A correlation in the repulsive lattice gas on a three-dimensional net with coordination 4 and 5

The infinite net has sites A, B, C and D in each cell (x,y,z). The bonds are A–A(0,0,1), A–B, A–D, A–D(0,−1,0), B–B(0,0,1), B–C(−1,0,0), C–C(0,0,1), C–D, D–D(0,0,1) and their translates, where a bare letter means cell 0. Each site holds n = 0 or 1 particles. The Boltzmann weight has a factor (1/2)^(nᵢnⱼ) for each bond and (1/2)^nᵢ for each site. Bound ⟨nᵢnⱼ⟩ on sites B and C(−1,0,0), averaged over the lattice's symmetries, in any periodic Gibbs state.

Bounds are rounded outwards (lower ones down, upper ones up), and the gaps between them come from the printed numbers.

Averaging over lattice symmetries keeps a state Gibbs. In a Gibbs state any finite set of free sites has Boltzmann probabilities given its boundary (the Dobrushin–Lanford–Ruelle equations), but the boundary's distribution is unknown. So any quantity's average lies between its least and greatest conditional mean, and terms that average to zero by symmetry may be added to it first. The tables give these conditional means, with one boundary state for each distinct row of means, and in each ⟨X⟩ is the wanted average.

Let site 0 = B be free, with the boundary 1 = A, 2 = B(0,0,1), 3 = B(0,0,−1), 4 = C(−1,0,0). Take X = n₀n₄, Y = n₀, V = n₄ and W = (n₂ + n₃)/2. By symmetry ⟨Y⟩ = ⟨V⟩ and ⟨Y⟩ = ⟨W⟩.
boundary | odds 0:1 | X | Y | V | W | X + (1/12)(Y − V) − (1/17)(Y − W) | X + (11/61)(Y − V) − (2/61)(Y − W)
0000 | 2:1 | 0 | 1/3 | 0 | 0 | 0.008 | 3/61
0001 | 4:1 | 1/5 | 1/5 | 1 | 0 | 0.122 | 3/61
0010 | 4:1 | 0 | 1/5 | 0 | 1/2 | 0.034 | 0.046
0011 | 8:1 | 1/9 | 1/9 | 1 | 1/2 | 0.060 | −0.036
0110 | 8:1 | 0 | 1/9 | 0 | 1 | 0.062 | 3/61
0111 | 16:1 | 1/17 | 1/17 | 1 | 1 | 0.036 | −0.080
1000 | 4:1 | 0 | 1/5 | 0 | 0 | 1/204 | 0.030
1001 | 8:1 | 1/9 | 1/9 | 1 | 0 | 0.031 | −0.053
1010 | 8:1 | 0 | 1/9 | 0 | 1/2 | 0.032 | 0.033
1011 | 16:1 | 1/17 | 1/17 | 1 | 1/2 | 0.006 | −0.096
1110 | 16:1 | 0 | 1/17 | 0 | 1 | 0.060 | 0.041
1111 | 32:1 | 1/33 | 1/33 | 1 | 1 | 0.007 | −0.113
X + (1/12)(Y − V) − (1/17)(Y − W) is least at 1000, so ⟨X⟩ ≥ 1/204. X + (11/61)(Y − V) − (2/61)(Y − W) is greatest at 0000, 0001 and 0110, so ⟨X⟩ ≤ 3/61.

Let sites 0 = C(−1,0,0) and 1 = B be free, with the boundary 2 = C(−1,0,1), 3 = C(−1,0,−1), 4 = D(−1,0,0), 5 = A, 6 = B(0,0,1), 7 = B(0,0,−1). Take X = n₀n₁, Y = (n₀ + n₁)/2, V = (n₂ + n₃ + n₆ + n₇)/4 and W = (n₂n₆ + n₃n₇)/2. By symmetry ⟨Y⟩ = ⟨V⟩ and ⟨X⟩ = ⟨W⟩.
boundary | odds 00:01:10:11 | X | Y | V | W | X − (1/31)(Y − V) + (1/110)(X − W) | X − (2/31)(Y − V) + (1/43)(X − W)
000000 | 8:4:4:1 | 1/17 | 5/17 | 0 | 0 | 0.050 | 0.041
000001 | 16:4:8:1 | 1/29 | 7/29 | 1/4 | 0 | 0.035 | 0.036
000011 | 32:4:16:1 | 1/53 | 11/53 | 1/2 | 0 | 0.028 | 0.038
000100 | 16:4:8:1 | 1/29 | 7/29 | 0 | 0 | 0.027 | 0.020
000101 | 32:4:16:1 | 1/53 | 11/53 | 1/4 | 0 | 0.020 | 0.022
000111 | 64:4:32:1 | 1/101 | 19/101 | 1/2 | 0 | 0.020 | 0.030
001001 | 32:8:8:1 | 1/49 | 9/49 | 1/4 | 0 | 0.023 | 0.025
001011 | 64:8:16:1 | 1/89 | 13/89 | 1/2 | 0 | 0.023 | 0.034
001100 | 32:8:8:1 | 1/49 | 9/49 | 0 | 0 | 0.015 | 0.009
001101 | 64:8:16:1 | 1/89 | 13/89 | 1/4 | 0 | 0.015 | 0.018
001111 | 128:8:32:1 | 1/169 | 21/169 | 1/2 | 0 | 0.018 | 0.030
010001 | 32:8:8:1 | 1/49 | 9/49 | 1/2 | 1/2 | 0.026 | 0.030
010010 | 32:8:8:1 | 1/49 | 9/49 | 1/2 | 0 | 0.031 | 87/2107
010011 | 64:8:16:1 | 1/89 | 13/89 | 3/4 | 1/2 | 0.026 | 0.039
010101 | 64:8:16:1 | 1/89 | 13/89 | 1/2 | 1/2 | 0.018 | 0.023
010111 | 128:8:32:1 | 1/169 | 21/169 | 3/4 | 1/2 | 0.022 | 0.035
011011 | 128:16:16:1 | 1/161 | 17/161 | 3/4 | 1/2 | 0.023 | 0.036
011101 | 128:16:16:1 | 1/161 | 17/161 | 1/2 | 1/2 | 0.0144 | 0.020
011110 | 128:16:16:1 | 1/161 | 17/161 | 1/2 | 0 | 0.019 | 0.032
011111 | 256:16:32:1 | 1/305 | 5/61 | 3/4 | 1/2 | 0.020 | 0.035
110011 | 128:16:16:1 | 1/161 | 17/161 | 1 | 1 | 0.026 | 0.041
110111 | 256:16:32:1 | 1/305 | 5/61 | 1 | 1 | 0.024 | 0.039
111111 | 512:32:32:1 | 1/577 | 33/577 | 1 | 1 | 0.023 | 0.039
X − (1/31)(Y − V) + (1/110)(X − W) is least at 011101, so ⟨X⟩ ≥ 0.0144. X − (2/31)(Y − V) + (1/43)(X − W) is greatest at 010010, so ⟨X⟩ ≤ 87/2107.

Using every such identity gives a linear program for the boundary states' probabilities. Each row below adds one set of free sites, which replaces any that it contains. Gaps are relative to |⟨nᵢnⱼ⟩|, which is 0.0325 at the last row's midpoint.
region added | unknowns | ⟨nᵢnⱼ⟩ ≥ | ⟨nᵢnⱼ⟩ ≤ | gap | time
each single site | 30 | 0.008 | 0.048 | 123% | 0.01 s
C(−1,0,0), B | 42 | 0.028 | 0.040 | 37% | <0.01 s
B, B(0,0,1) | 78 | 0.0293 | 0.0369 | 23% | 0.02 s
A, B | 120 | 0.0298 | 0.0368 | 22% | 0.02 s
C(−1,0,0), B, B(0,0,1) | 188 | 0.0310 | 0.0344 | 10% | 0.03 s
B(0,0,−1), A, B | 320 | 0.0311 | 0.0342 | 9.5% | 0.09 s
C(−1,0,0), B, C(−1,0,1), B(0,0,1) | 268 | 0.0312 | 0.0342 | 9.2% | 0.05 s
C(−1,0,0), B, C(−1,0,1), B(0,0,1), B(0,0,2) | 704 | 0.0316 | 0.0341 | 7.7% | 1 s
C(−1,0,0), B, C(−1,0,1), B(0,0,1), C(−1,0,2), B(0,0,2) | 480 | 0.0316 | 0.0341 | 7.7% | 0.3 s
C(−1,0,−1), B(0,0,−1), C(−1,0,0), A, B, C(−1,0,1), B(0,0,1) | 816 | 0.03212 | 0.03286 | 2.3% | 2 s

In row 8, the range is [0.0077, 0.0522] from one region and its own symmetries alone, [0.0304, 0.0347] with identities between single sites and [0.0314, 0.0341] with those between pairs. Using translations as the only lattice symmetry gives [0.0230, 0.0348]. With the weight (1/2)^(nᵢnⱼ) changed to w^(nᵢnⱼ), row 8 gives [0.0088, 0.0114] at w = 1/5, [0.0174, 0.0204] at w = 1/3, [0.0506, 0.0521] at w = 2/3 and [0.0704, 0.0711] at w = 4/5.